A one-dimensional mixture of two Bose gases and two Fermi gases with contact repulsion

Spinless particles fill an infinite line, with ħ = 1, total density 1 and pair potentials λc δ(x − x′). We bound the ground-state energy per particle, E, at λ = 0.02, 0.1, 1 and 5.

Species | Density | Mass | c with A | c with B | c with C | c with D
A (boson) | 0.3 | 1 | 4 | 4 | 0 | 2
B (boson) | 0.1 | 1 | 4 | 5 | 2 | 0
C (fermion) | 0.3 | 1 | 0 | 2 | – | 2
D (fermion) | 0.3 | 1 | 2 | 0 | 2 | –

Bounds on E and e(γ) are rounded outwards (lower ones down, upper ones up). Gaps come from the printed numbers.

A Lieb–Liniger gas of density n, inverse mass μ and coupling g has the energy density μn³e(γ)/2, with γ = g/(μn). Here e rises from γ at weak coupling to π²/3, and is enclosed from its integral equation, at the unrounded γ. The lowest state of any symmetry is bosonic, so this is a lower bound for any set of species that share μ and g. Split H into such pieces, where the μ's of those that hold a species add to at most its 1/mass, and the g's of those that hold a pair to at most its λc. The pieces' energies add to a lower bound. Like fermions never meet, so their coupling counts as ∞.

λ | Piece | n | μ | g | γ | e(γ) ≥ | Energy
0.02 | AB | 0.4 | 0.986 | 0.06 | 0.152 | 0.12844 | 0.00405
0.02 | AD | 0.6 | 0.014 | 0.02 | 2.38 | 1.1753 | 0.00178
0.02 | BC | 0.4 | 0.0125 | 0.04 | 8.00 | 2.1463 | 0.00086
0.02 | CD | 0.6 | 0.015 | 0.04 | 4.44 | 1.6713 | 0.00271
0.02 | C | 0.3 | 0.9725 | ∞ | ∞ | 3.2898 | 0.04319
0.02 | D | 0.3 | 0.971 | ∞ | ∞ | 3.2898 | 0.04312
So E ≥ 0.0957. Unused coupling: AB 0.02, AD 0.02.
0.1 | AB | 0.4 | 0.86 | 0.2 | 0.581 | 0.4148 | 0.01142
0.1 | AD | 0.6 | 0.14 | 0.2 | 2.38 | 1.175 | 0.01777
0.1 | BC | 0.4 | 0.058 | 0.2 | 8.62 | 2.202 | 0.00409
0.1 | CD | 0.6 | 0.077 | 0.2 | 4.33 | 1.649 | 0.01371
0.1 | B | 0.1 | 0.082 | 0.1 | 12.2 | 2.445 | 0.00010
0.1 | C | 0.3 | 0.865 | ∞ | ∞ | 3.289 | 0.03841
0.1 | D | 0.3 | 0.783 | ∞ | ∞ | 3.289 | 0.03477
So E ≥ 0.1202. Unused coupling: AB 0.2.
1 | AB | 0.4 | 0.51 | 2 | 9.80 | 2.296 | 0.0375
1 | AD | 0.6 | 0.49 | 2 | 6.80 | 2.019 | 0.1068
1 | BC | 0.4 | 0.49 | 2 | 10.2 | 2.324 | 0.0364
1 | CD | 0.6 | 0.51 | 2 | 6.54 | 1.987 | 0.1094
So E ≥ 0.290. Unused coupling: AB 2, BB 1.
5 | AB | 0.4 | 0.49 | 10 | 51.0 | 3.046 | 0.0478
5 | AD | 0.6 | 0.506 | 10 | 32.9 | 2.925 | 0.1598
5 | BC | 0.4 | 0.506 | 10 | 49.4 | 3.039 | 0.0492
5 | CD | 0.6 | 0.494 | 10 | 33.7 | 2.933 | 0.1565
5 | B | 0.1 | 0.004 | 5 | 12500 | 3.288 | 7×10⁻⁶
So E ≥ 0.413. Unused coupling: AB 10.

From above, a group of species shares one Lieb–Liniger wavefunction, with μ averaged over its particles and g over its pairs. Groups that overlap are independent, and add the mean field λc n n′ for each two of their species. Separate domains divide the line; n is then the density inside one, and its energy is weighted by its share.

λ | Group | Domain (share) | n | μ | g | γ | e(γ) ≤ | Energy
0.02 | AB | 1 (1) | 0.4 | 1 | 0.08125 | 0.203 | 0.1670 | 0.00534
0.02 | C | 1 (1) | 0.3 | 1 | ∞ | ∞ | 3.290 | 0.04442
0.02 | D | 1 (1) | 0.3 | 1 | ∞ | ∞ | 3.290 | 0.04442
Mean field adds 0.00840, so E ≤ 0.1026.
0.1 | AB | 1 (1) | 0.4 | 1 | 13/32 | 1.02 | 0.6468 | 0.02070
0.1 | C | 1 (1) | 0.3 | 1 | ∞ | ∞ | 3.290 | 0.04442
0.1 | D | 1 (1) | 0.3 | 1 | ∞ | ∞ | 3.290 | 0.04442
Mean field adds 0.04200, so E ≤ 0.1516.
1 | A | 1 (0.53) | 30/53 | 1 | 4 | 7.07 | 2.0500 | 0.09852
1 | C | 1 (0.53) | 30/53 | 1 | ∞ | ∞ | 3.2899 | 0.15811
1 | B | 2 (0.47) | 10/47 | 1 | 5 | 23.5 | 2.7976 | 0.00633
1 | D | 2 (0.47) | 30/47 | 1 | ∞ | ∞ | 3.2899 | 0.20106
So E ≤ 0.465.
5 | A | 1 (0.55) | 6/11 | 1 | 20 | 36.7 | 2.9595 | 0.13208
5 | C | 1 (0.55) | 6/11 | 1 | ∞ | ∞ | 3.2899 | 0.14682
5 | B | 2 (0.45) | 2/9 | 1 | 25 | 113 | 3.1760 | 0.00784
5 | D | 2 (0.45) | 2/3 | 1 | ∞ | ∞ | 3.2899 | 0.21933
So E ≤ 0.507.

Method | λ = 0.02 | λ = 0.1 | λ = 1 | λ = 5
E ≥, pieces of one species (0.04 s per λ) | 0.0920 | 0.1004 | 0.124 | 0.132
E ≥, pieces of up to two species (0.08 s) | 0.0957 | 0.1202 | 0.290 | 0.413
E ≥, pieces of up to three species (0.08 s) | 0.0957 | 0.1202 | 0.290 | 0.413
E ≥, pieces of up to four species (0.08 s) | 0.0957 | 0.1202 | 0.290 | 0.413
E ≤, all independent | 0.1029 | 0.1545 | 0.665 | 2.833
E ≤, one group | 1.6450 | 1.6450 | 1.645 | 1.645
E ≤, all apart | 0.5002 | 0.6811 | 1.221 | 1.529
E ≤, best grouping | 0.1026 | 0.1516 | 0.465 | 0.507
best gap/upper bound | 6.7% | 21% | 38% | 19%